The best order of 5 unequal line charges on a ring

5 classical particles move on a circle of radius 1: 2 of kind A (charge q = 1), 2 of kind B (charge q = 4) and 1 of kind C (charge q = 9). A pair at chord distance r adds −qq′ ln r. Find the order in the ground state, and enclose its energy E₀.

Bounds, including the cost of other orders, are rounded outwards (lower ones down, upper ones up), and the closest rival's energy down and its slack up. Percentages come from the printed bounds.

Clusters first. Each pair is best off diametrically opposite, which gives AA 1 × (−0.6931), AB 4 × (−2.7726), AC 2 × (−6.2383), BB 1 × (−11.0904), BC 2 × (−24.9533). So E₀ ≥ −85.26. The sum of a triple's three such pair energies has the minimum (certified as below) AAB −5.306 (×2), AAC −11.878 (×1), ABB −14.266 (×2), ABC −30.378 (×4), BBC −49.763 (×1). Each pair lies in 3 triples, and dividing the total by 3 gives E₀ ≥ −74.10. The 5 clusters of 4, divided by 3, give −66.08.

In a fixed cyclic order a pair's angle θ stays between 0 and 2π, and with r = 2 sin(θ/2) its energy has a second derivative of at least (1/4)qq′. Under shifts δ with Σqδ = 0, the pairs' Taylor terms ½ × (1/4)qq′(δ − δ′)² add up to (19/8)Σqδ², as Σq = 19. So trial angles with net torques G (per radian) bound their whole order by E ≥ E_trial − Σ (2/19)G²/q. Take ABBAC at 0, 54, 133, 187, 273 degrees. For each later particle, a row gives the distance, the pair energy and the torque on that particle, each calculated from the angles.
A₁ | 0.908, 0.38613, 3.9252 | 1.834, −2.42626, 0.8696 | 1.996, −0.69128, −0.0306 | 1.377, −2.87726, −4.742
B₂ | 1.272, −3.85142, 9.7048 | 1.834, −2.42626, 0.8696 | 1.885, −22.82681, −6.3741
B₃ | 0.908, 0.38613, 3.9252 | 1.879, −22.71401, 6.5515
A₄ | 1.364, −2.79377, 4.8257
particle | G | slack
A₁ | −0.0222 | 5.19×10⁻⁵
B₂ | −0.2751 | 0.00199
B₃ | 0.0977 | 0.000251
A₄ | −0.0615 | 0.000398
C₅ | 0.2611 | 0.000797
The rows' pair energies sum to −5.60867 − 29.10449 − 22.32788 − 2.79377. The minimum for ABBAC is therefore in [−59.8383, −59.8348].

trial for ABBAC | lower | upper | gap/(Σ_pairs qq′)
equal spacing | −61.3 | −58.8 | 2.0%
equilibrium rounded to 5° | −59.879 | −59.811 | 0.055%
equilibrium rounded to 1° | −59.8383 | −59.8348 | 0.0028%
equilibrium rounded to 0.1° | −59.836919150 | −59.836919051 | 8.0×10⁻⁸%
Here Σ_pairs qq′ = 123. Measured from the final upper bound, the cluster bounds leave 21%, 12% and 5.1%.

The closest rival, ABABC, taken at 0, 53, 105, 156, 274, has the torques 0.006, 0.277, −0.142, 0.166, −0.307, so it can't go below its energy less its slack, −59.728 − 0.006 = −59.734. Certifying all 4 orders (up to rotation and reflection) at their equilibria, in interval arithmetic, took under 0.01 s.
rank | order | spacings, each to the nearest degree | E, at least
1 | ABBAC | 54, 80, 54, 87, 87 | −59.836919107
2 | ABABC | 53, 51, 52, 117, 86 | −59.731
3 | AABBC | 27, 51, 80, 118, 84 | −59.706
4 | AABCB | 26, 50, 117, 117, 50 | −59.555
The first equilibrium's energy is at most −59.836919106. So −59.836919107 ≤ E₀ ≤ −59.836919106, and the ground state is ABBAC. Any inequivalent order costs at least 0.10 more, about 0.081% of Σ_pairs qq′.